Handy–Bessis bounds for a superconducting island with Josephson energy −15 cos φ − 3 cos 3φ − 20 cos 4φ

A superconducting island has H = 4n² + V in units of its charging energy e²/2C, with V = −15 cos φ − 3 cos 3φ − 20 cos 4φ. The phase φ has period 2π, and n = −i d/dφ counts Cooper pairs, with no cut-off. Bound the lowest level, E₀.

Bounds, including derived ones, are rounded outwards (lower ones down, upper ones up). Widths come from the printed numbers.

The lowest state has no node, so cₜ = ∫ψ cos tφ dφ are the moments of a positive measure. For a test function h, (H − E)h = R with
  R = −4h″ + (−15 cos φ − 3 cos 3φ − 20 cos 4φ − E)h.
At E = E₀, ∫Rψ dφ = 0. Taking h = cos tφ gives
  −10cₜ₊₄ − 1.5cₜ₊₃ − 7.5cₜ₊₁ + [4t² − E]cₜ − 7.5cₜ₋₁ − 1.5cₜ₋₃ − 10cₜ₋₄ = 0
With c₀ = 1, in terms of E, c₁, c₂ and c₃,
  c₄ = −0.05E − 0.75c₁ − 0.15c₃
  c₅ = (−300 + 3E + 205c₁ − 40Ec₁ − 360c₂ − 391c₃)/400
  c₆ = (900 − 9E − 7815c₁ + 120Ec₁ + 5880c₂ − 800Ec₂ − 4827c₃)/8000
  c₇ = (−26700 + 6027E − 46555c₁ − 360Ec₁ − 137640c₂ + 2400Ec₂ + 608481c₃ − 16000Ec₃)/160000
  c₈ = (−1319900 − 1060081E + 16000E² − 16930335c₁ + 481080Ec₁ + 2572920c₂ − 7200Ec₂ − 4951443c₃ + 96000Ec₃)/3200000

Their Toeplitz matrix must be positive. Where that fails, some h has R > 0, which the integral above forbids at E₀. At E = −19,
  h = 17 + 8 cos 2φ + 5 cos 4φ + cos 6φ
  h″ = −32 cos 2φ − 80 cos 4φ − 36 cos 6φ
  R = 273 − 334.5 cos φ + 190 cos 2φ − 150 cos 3φ + 75 cos 4φ − 57 cos 5φ + 83 cos 6φ − 15 cos 7φ − 50 cos 8φ − 1.5 cos 9φ − 10 cos 10φ
R is positive, with minimum 3.0 at φ = 0. As h > 0 too, the local energy E + R/h exceeds E, and E₀ > −19 (Barta).
At E = −16.6,
  h = 44 + 26 cos φ + 27 cos 2φ + 10 cos 3φ + 15 cos 4φ + 2 cos 5φ + 3 cos 6φ + cos 8φ
  h″ = −26 cos φ − 108 cos 2φ − 90 cos 3φ − 240 cos 4φ − 50 cos 5φ − 108 cos 6φ − 64 cos 8φ
  R = 370.4 − 509.9 cos φ + 268.2 cos 2φ − 185.5 cos 3φ + 190 cos 4φ − 203.8 cos 5φ + 181.8 cos 6φ − 152.5 cos 7φ + 119.6 cos 8φ − 32 cos 9φ − 30 cos 10φ − 1.5 cos 11φ − 10 cos 12φ
R is positive, with minimum 4.8 at φ = 0. Also h > 0, so E₀ > −16.6.
At E = −11,
  h = 4 − 30 cos φ − 7 cos 2φ − 10 cos 3φ − 3 cos 5φ − cos 6φ
  h″ = 30 cos φ + 28 cos 2φ + 90 cos 3φ + 75 cos 5φ + 36 cos 6φ
  R = 284 − 317 cos φ + 240.5 cos 2φ − 128 cos 3φ + 62.5 cos 4φ − 15 cos 5φ − 47.5 cos 6φ + 107.5 cos 7φ + 4.5 cos 8φ + 31.5 cos 9φ + 10 cos 10φ
R is positive, with minimum 10 at φ ≈ ±1.21. Here h changes sign at φ ≈ ±1.05. Kept only where h < 0, so that hR < 0, the test function is a trial state of energy below E, so E₀ < −11.
At E = −15,
  h = −12 − 63 cos φ − 20 cos 2φ − 20 cos 3φ − 7 cos 4φ − 5 cos 5φ − 3 cos 6φ − cos 8φ
  h″ = 63 cos φ + 80 cos 2φ + 180 cos 3φ + 112 cos 4φ + 125 cos 5φ + 108 cos 6φ + 64 cos 8φ
  R = 392.5 − 576.5 cos φ + 334.5 cos 2φ − 147 cos 3φ − 21 cos 4φ + 161.5 cos 5φ − 209.5 cos 6φ + 240.5 cos 7φ − 193.5 cos 8φ + 62 cos 9φ + 30 cos 10φ + 1.5 cos 11φ + 10 cos 12φ
R is positive, with minimum 2.3 at φ ≈ ±0.819. Here h changes sign at φ ≈ ±1.47, so E₀ < −15.
The table has the best bounds found as more moments are used, each with an exactly checked h. Diagonalization guides the search for E. The interval's width is relative to the first excitation energy, E₁ − E₀ ≈ 15.3.

moments up to | largest parity block | E₀ | width | seconds
harmonic 4 | 3 | [−38.1, 29.3] | 4.4 | 0.04
harmonic 6 | 4 | [−30.7, 13.6] | 2.9 | 0.04
harmonic 8 | 5 | [−21.3, 7.9] | 1.9 | 0.05
harmonic 10 | 6 | [−18.3, −12.7] | 0.37 | 0.06
harmonic 12 | 7 | [−16.4, −15.1] | 0.085 | 0.07
harmonic 14 | 8 | [−15.91, −15.68] | 0.015 | 0.08
harmonic 16 | 9 | [−15.811, −15.778] | 0.0022 | 0.1
harmonic 20 | 11 | [−15.79494, −15.79449] | 2.9×10⁻⁵ | 0.2
harmonic 24 | 13 | [−15.7947132, −15.7947095] | 2.4×10⁻⁷ | 0.2
harmonic 28 | 15 | [−15.7947114, −15.7947113] | 6.5×10⁻⁹ | 0.3

E₀ is concave in the coefficient of cos 3φ in V, with slope ⟨cos 3φ⟩. The same method gives E₀ ≥ −16.021636 at −3.4 and E₀ ≥ −15.569892 at −2.6. The chords to E₀ ≤ −15.7947113 at −3 put ⟨cos 3φ⟩ in [0.5620, 0.5674], and diagonalization gives 0.5647.

Let E* be the lowest level for V = −7.5 cos φ − 3 cos 3φ − 20 cos 4φ. With test functions h,
  R = −4h″ + (−7.5 cos φ − 3 cos 3φ − 20 cos 4φ − E)h
  −10cₜ₊₄ − 1.5cₜ₊₃ − 3.75cₜ₊₁ + [4t² − E]cₜ − 3.75cₜ₋₁ − 1.5cₜ₋₃ − 10cₜ₋₄ = 0
  c₄ = −0.05E − 0.375c₁ − 0.15c₃
  c₅ = (−300 + 6E + 365c₁ − 80Ec₁ − 420c₂ − 782c₃)/800
  c₆ = (900 − 18E − 9495c₁ + 240Ec₁ + 10860c₂ − 1600Ec₂ − 3654c₃)/16000
At E = −17,
  h = 5 − 2 cos φ + cos 4φ
  h″ = 2 cos φ − 16 cos 4φ
  R = 82.5 − 81 cos φ + 10.5 cos 2φ + 1.25 cos 3φ − 16 cos 4φ + 16.25 cos 5φ − 1.5 cos 7φ − 10 cos 8φ
R is positive, with minimum 2.0 at φ = 0. Also h > 0, so E* > −17.
At E = −3,
  h = −85 − 110 cos φ − 44 cos 2φ − 40 cos 3φ − 30 cos 4φ − 10 cos 5φ − cos 6φ
  h″ = 110 cos φ + 176 cos 2φ + 360 cos 3φ + 480 cos 4φ + 250 cos 5φ + 36 cos 6φ
  R = 517.5 + 643.5 cos φ + 356.5 cos 2φ + 74 cos 3φ + 42.5 cos 4φ + 252.25 cos 5φ + 390.5 cos 6φ + 448.75 cos 7φ + 315 cos 8φ + 101.5 cos 9φ + 10 cos 10φ
R is positive, with minimum 4.9 at φ ≈ ±0.471. Here h < 0, so the local energy E + R/h is below E, and E* < −3.
Moments up to harmonic 28 put E* in [−8.9825173, −8.9825171], and E* − E₀ in [6.8121940, 6.8121943].